The ground-state spin of Ni₈ as a triple cubane

All 8 sites are Ni²⁺ (s = 1). H = Σ J Sᵢ·Sⱼ over 16 bonds (model values, cm⁻¹):
J = 10 on 1–2, 1–3, 1–4, 2–3, 2–4, 3–4, 3–5, 3–6, 4–5, 4–6, 5–6, 5–7, 5–8, 6–7, 6–8, 7–8
Without diagonalizing, which total spin from 0 to 8 has the least energy E(S)? M is the total Sᶻ.

Bounds are rounded outwards (lower ones down, upper ones up). Differences and the percentage come from the printed bounds.

Lieb–Mattis fails on the loop 1–2–3–1, with its 3 antiferromagnetic bonds. A best collinear state turns 3, 4, 7, 8 down and frustrates 1–2, 3–4, 5–6, 7–8, for an energy −160 + 2×40 = −80 and |M| = 0.

S(A) sums the spins on the sites A, and a ⊗ b → c gives the sizes of two spins and of their sum. In a coupled state Sᵢ acts as gᵢS(A) (projection theorem), with g = 1 at first. Joining A to B adds the energy K times the product S(A)·S(B), where K = Σ J gᵢgⱼ over the bonds between them:
  Align S(1,5,6) to 3: g = 1/3, inner bonds 10×1 = 10.
  Align S(3,4,7) to 3: g = 1/3, inner bonds 10×1 = 10.
  S(1,5,6) with S₈, 3 ⊗ 1 → 2: product (6 − 12 − 2)/2 = −4, K = 2×10×(1/3) = 20/3, energy −80/3; g scales by (12 − 4)/6 = 4/3 and −1/3.
  S(1,5,6,8) with S₂, 2 ⊗ 1 → 3: product (12 − 6 − 2)/2 = 2, K = 10×(4/9) = 40/9, energy 80/9; g scales by (6 + 2)/12 = 2/3 and 1/3.
  S(1,2,5,6,8) with S(3,4,7), 3 ⊗ 3 → 0: product (0 − 12 − 12)/2 = −12, K = 8×10×(8/27)×(1/3) + 2×10×(1/3)×(1/3) + 10×(−2/9)×(1/3) = 760/81, energy −3040/27.
So min E ≤ 2×10 − 80/3 + 80/9 − 3040/27 = −2980/27, with S = 0. A matrix-product state certifies E(0) ≤ −112.21. Any sector with a lower bound above that is out.

Split H − 20M into solvable pieces, whose minima add up to a lower bound. M′ is a piece's own M:
  5 S(1,2,3,4)² − 20M′ is least at spin 1: 5×2 − 20×1 = −10; likewise S(5,6,7,8)²
  10 S(3,4)·S(5,6) is least at 2 ⊗ 2 → 0: 10×(−6) = −60
The pieces' fields total 20 on every site. Subtract the squares' s(s+1) terms, 80. The sum is −2×10 − 60 − 80 = −160, so at M = S, E(S) ≥ −160 + 20S. That reaches −112.21 at S ≈ 2.39, and excludes S ≥ 3.

A moment bound minimizes ⟨H⟩ requiring only ⟨O†O⟩ ≥ 0 for spin polynomials O of a given degree (at degree 3, scalars and vectors on connected sites), and that S² acts as S(S+1) in the moments used. Optimality adds two facts about a sector's lowest state: ⟨[H, Sᵢ·Sⱼ×Sₖ]⟩ = 0, and ⟨[O, [H, O]]⟩ ≥ 0 for O = Σ c Sᵢ·Sⱼ. Certified bounds on E(S) (costs are for S = 0), with a dash where one wasn't run:
S | multiplets | degree 1 (6 moments, <0.1 s) ≥ | degree 2 (53, <0.1 s) ≥ | + optimality (53, <0.1 s) ≥ | + degree 3 (188, 0.8 s) ≥ | trial ≤
0 | 91 | −160.01 | −113.62 | −113.56 | −112.22 | −112.21
1 | 232 | −154.93 | −108.60 | −108.53 | −107.96 | −107.47
2 | 280 | −144.31 | −97.85 | – | – | –
The spins not listed are already excluded.

Degree 1 removes none; degree 2 removes S = 1 and 2. E(0) is enclosed to 0.01 cm⁻¹ (0.0089% of 112.21). So the ground state has S = 0, as the collinear state suggests. The lowest level of another spin lies between −107.96 + 112.21 = 4.25 and −107.47 + 112.22 = 4.75 cm⁻¹ higher.

Uncertified, symmetrized ⟨Sᵢ·Sⱼ⟩ at S = 0 in the last relaxation (trial state in brackets), for one bond of each symmetry class: 1.00 (1.00) on 1–2, −1.34 (−1.34) on 1–3, 1.00 (1.00) on 3–4, −1.12 (−1.12) on 3–5.